Valence bonds for a Heisenberg magnet on a triangular prism

Site i has spin sᵢ and spin vector Sᵢ (ħ = 1). Enclose the lowest level E₀ of total spin 0, for
  (a) H = 3S₁·S₂ + 3S₁·S₃ + S₁·S₄ + 3S₂·S₃ + S₂·S₅ + S₃·S₆ + 3S₄·S₅ + 3S₄·S₆ + 3S₅·S₆, with all spins 1/2
  (b) H = 3S₁·S₂ + 3S₁·S₃ + 5S₁·S₄ + 3S₂·S₃ + 5S₂·S₅ + 5S₃·S₆ + 3S₄·S₅ + 3S₄·S₆ + 3S₅·S₆, with all spins 1/2
  (c) H = 3S₁·S₂ + 3S₁·S₃ + 2S₁·S₄ + 3S₂·S₃ + 2S₂·S₅ + 2S₃·S₆ + S₄·S₅ + S₄·S₆ + S₅·S₆, with all spins 1/2

(a) Let (i j) be the singlet ↑ᵢ↓ⱼ − ↓ᵢ↑ⱼ. A basis is a = (1 2)(3 4)(5 6), b = (1 6)(2 3)(4 5), c = (1 2)(3 6)(4 5), d = (1 4)(2 3)(5 6), e = (1 6)(2 5)(3 4). The operator Tᵢⱼ = ½ − 2Sᵢ·Sⱼ is 1 minus the swap, and crossed bonds reduce by (1 3)(2 4) = (1 2)(3 4) + (1 4)(2 3). It turns a, b, c, d, e into
  T₁₂: 2a, −c, 2c, −a, −a
  T₁₃: a + d, b + c, b + c, a + d, −a − b − c − d
  T₁₄: −d, −d, a + b + c + d + e, 2d, a + b + c + d + e
  T₂₃: −d, 2b, −b, 2d, −b
  T₂₅: −e, −e, a + b + c + d + e, a + b + c + d + e, 2e
  T₃₆: −c, −c, 2c, a + b + c + d + e, a + b + c + d + e
  T₄₅: −c, 2b, 2c, −b, −b
  T₄₆: a + c, b + d, a + c, b + d, −a − b − c − d
  T₅₆: 2a, −d, −a, 2d, −a
Here H = 21/4 + K/2 with K = −3T₁₂ − 3T₁₃ − T₁₄ − 3T₂₃ − T₂₅ − T₃₆ − 3T₄₅ − 3T₄₆ − 3T₅₆, and
  Ka = −18a + c + d + e
  Kb = −18b + c + d + e
  Kc = −2a − 2b − 22c − 2d − 2e
  Kd = −2a − 2b − 2c − 22d − 2e
  Ke = 10a + 10b + 4c + 4d − 4e

The characteristic polynomial is x⁵ + 84x⁴ + 2712x³ + 41192x² + 281280x + 604800 = (x + 18)(x + 20)²(x² + 26x + 84). The lowest root is −13 − √85 ≈ −22.2195. Hence E₀ = −5/4 − √85/2 ≈ −5.8598. The best single pairing, (1 3)(2 5)(4 6), has −21/4, so resonance supplies about 10% of E₀.

(b) Here H = 33/4 + K/2 with K = −3T₁₂ − 3T₁₃ − 5T₁₄ − 3T₂₃ − 5T₂₅ − 5T₃₆ − 3T₄₅ − 3T₄₆ − 3T₅₆, and
  Ka = −18a + 5c + 5d + 5e
  Kb = −18b + 5c + 5d + 5e
  Kc = −10a − 10b − 38c − 10d − 10e
  Kd = −10a − 10b − 10c − 38d − 10e
  Ke = 2a + 2b − 4c − 4d − 20e

The characteristic polynomial is x⁵ + 132x⁴ + 6744x³ + 166888x² + 2001216x + 9313920 = (x + 18)(x + 28)²(x² + 58x + 660). The lowest root is −29 − √181 ≈ −42.4536. Hence E₀ = −25/4 − √181/2 ≈ −12.9768. The best single pairing, (1 4)(2 5)(3 6), has −45/4, so resonance supplies about 13% of E₀.

(c) Here H = 9/2 + K/2 with K = −3T₁₂ − 3T₁₃ − 2T₁₄ − 3T₂₃ − 2T₂₅ − 2T₃₆ − T₄₅ − T₄₆ − T₅₆, and
  Ka = −12a + 2c + 2d + 2e
  Kb = −12b + 2c + 2d + 2e
  Kc = −4a − 4b − 20c − 4d − 4e
  Kd = −4a − 4b − 4c − 20d − 4e
  Ke = 4a + 4b − 8e

The characteristic polynomial is x⁵ + 72x⁴ + 2016x³ + 27328x² + 178176x + 442368 = (x + 12)(x + 16)²(x² + 28x + 144). The lowest root is −14 − 2√13 ≈ −21.2111. Hence E₀ = −5/2 − √13 ≈ −6.1056. The best single pairing, (1 2)(3 6)(4 5), has −9/2, so resonance supplies about 26% of E₀.